The 0–0 Franck–Condon factor for ⁷⁹Br¹⁹F → ⁷⁹Br¹⁹F⁺

In the photoionization of ⁷⁹Br¹⁹F, each electronic state has a vibrational Hamiltonian H = −B d²/dρ² + V on ρ = r/rₑ > 0, where r is the bond length and z = 1 − 1/ρ. In cm⁻¹, for the reduced mass 15.312 u, without rotation or electron spin:

⁷⁹Br¹⁹F (¹Σ⁺): rₑ = 1.768 Å, B = 0.3522, V = 317700z² − 403000z³ − 496000z⁴ − 1458000z⁵ + 16000000z⁶, fitted to CCSD(T)/def2-TZVPP energies from 1.57 to 2.10 Å.
⁷⁹Br¹⁹F⁺ (²Π): rₑ = 1.685 Å, B = 0.3878, V = 388800z² − 540000z³ − 658000z⁴ − 1996000z⁵ + 20000000z⁶, fitted to CCSD(T)/def2-TZVPP energies from 1.50 to 1.99 Å.

Outside those ranges each V is only made to keep a single well. These rounded numbers define the problem. Use energy bounds to enclose q, the squared overlap in r of the two exact ground states. All claims are about this model, not about experiment.

Bounds, including any figure marked "at least", are rounded outwards (lower ones down, upper ones up), with Eckart's ε − L and α rounded up, and β − L down. Percentages, ratios and ⟨V⟩ (as ε less the kinetic energy) come from the printed numbers, but ε − L for several functions does not.

If a trial state has energy ε, and L ≤ E₀ and ε < β ≤ E₁, then Eckart's inequality limits its angle α from the ground state: sin²α ≤ (ε − L)/(β − L), in radians. A better L is Temple's, ε − σ²/(β − ε), where σ² is the energy variance. Kratzer's potential D(z − η)² supplies a first L, and β, through its levels D(1 − η)²(1 − g/n²), with g = D/B and n = v + ½ + √(g + ¼).

For ⁷⁹Br¹⁹F, V ≥ 226060(z − 0.0004)² − 0.13 (g = 641850) gives L = 281.6, and V ≥ 227000(z − 0.001)² − 1 gives β = 843.2. The state ρ^946.96 exp(−945ρ) has kinetic energy 0.3522·945²/1892.92 = 166.158 and ⟨V⟩ ≈ 167.246, so ε ≤ 333.404. Then sin²α ≤ 51.9/561.6, and α ≤ 0.309. Its energy variance is 148.8, so Temple's bound is L = 333.111, which gives sin²α ≤ 0.293/510.0 and α ≤ 0.0240. On a grid, uncertified, α = 0.0062.

For ⁷⁹Br¹⁹F⁺, V ≥ 260400(z − 0.0004)² − 0.13 (g = 671480) gives L = 317.2, and V ≥ 260000(z − 0.001)² − 1 gives β = 947.1. The state ρ^998.05 exp(−996ρ) has kinetic energy 0.3878·996²/1995.1 = 192.824 and ⟨V⟩ ≈ 194.128, so ε ≤ 386.952. Then sin²α ≤ 69.8/629.9, and α ≤ 0.340. Its energy variance is 227.9, so Temple's bound is L = 386.544, which gives sin²α ≤ 0.408/560.5 and α ≤ 0.0270. On a grid, uncertified, α = 0.0066.

In r the trial states decay as exp(−534.50226r) and exp(−591.09792r), and peak at 1.7717 and 1.6885 Å. With I(n, k) = Γ(n)/kⁿ their overlap is

I(1946.01, 1125.60018)/√(I(1894.92, 1069.00452)·I(1997.1, 1182.19584)) ≈ 0.56956 ≈ cos 0.96483.

Angles between states obey the triangle inequality, so with Temple's bounds the exact states are 0.96483 ± 0.051 apart, and 0.277 ≤ q ≤ 0.373. The table's later rows mix in neighbouring powers of ρ, equally on both sides, and θ is the angle between the two trial states.

functions | L from | ε − L of ⁷⁹Br¹⁹F | α of ⁷⁹Br¹⁹F | ε − L of ⁷⁹Br¹⁹F⁺ | α of ⁷⁹Br¹⁹F⁺ | θ | q | width/0.325446 | time
1 | Kratzer | 51.9 | 0.309 | 69.8 | 0.340 | 0.9648 | [0.00, 0.91] | 280% | –
1 | Temple | 0.293 | 0.0240 | 0.408 | 0.0270 | 0.96483 | [0.277, 0.373] | 29% | 5 ms
3 | Temple | 0.292 | 0.0240 | 0.406 | 0.0270 | 0.96494 | [0.277, 0.373] | 29% | 9 ms
5 | Temple | 0.000176 | 0.000588 | 0.000298 | 0.000730 | 0.963755 | [0.3241, 0.3267] | 0.80% | 10 ms
7 | Temple | 7.53×10⁻⁶ | 0.000122 | 1.33×10⁻⁵ | 0.000155 | 0.9637398 | [0.32515, 0.32568] | 0.16% | 20 ms
9 | Temple | 7.33×10⁻⁸ | 1.20×10⁻⁵ | 1.86×10⁻⁷ | 1.83×10⁻⁵ | 0.96373893 | [0.325388, 0.325446] | 0.018% | 30 ms

Three functions gain almost nothing over one. From 1 to 9 functions the sum of Temple's two gaps shrinks 2700000-fold, but that of the angles, which go as their square roots, only 1700-fold. In the last row ⁷⁹Br¹⁹F⁺ contributes 60% of the total. Harmonic states exp(−a(r − rₑ)²/2), with a₁ = 303.843 and a₂ = 352.663 Å⁻² and centres 0.083 Å apart, would give q = [2√(a₁a₂)/(a₁ + a₂)]·exp(−0.083²a₁a₂/(a₁ + a₂)) ≈ 0.32394, too low by at least 0.0014. In the Franck–Condon approximation, at least 67.4% of the transitions leave ⁷⁹Br¹⁹F⁺ vibrationally excited. The nine functions put the zero-point energies in [333.32845, 333.32846] and [386.85272, 386.85273], so it changes by an amount in [53.52426, 53.52428] cm⁻¹.

Gaps and ratios use the printed bounds unless stated. Intermediate decimals and uncertified values are each rounded from full precision.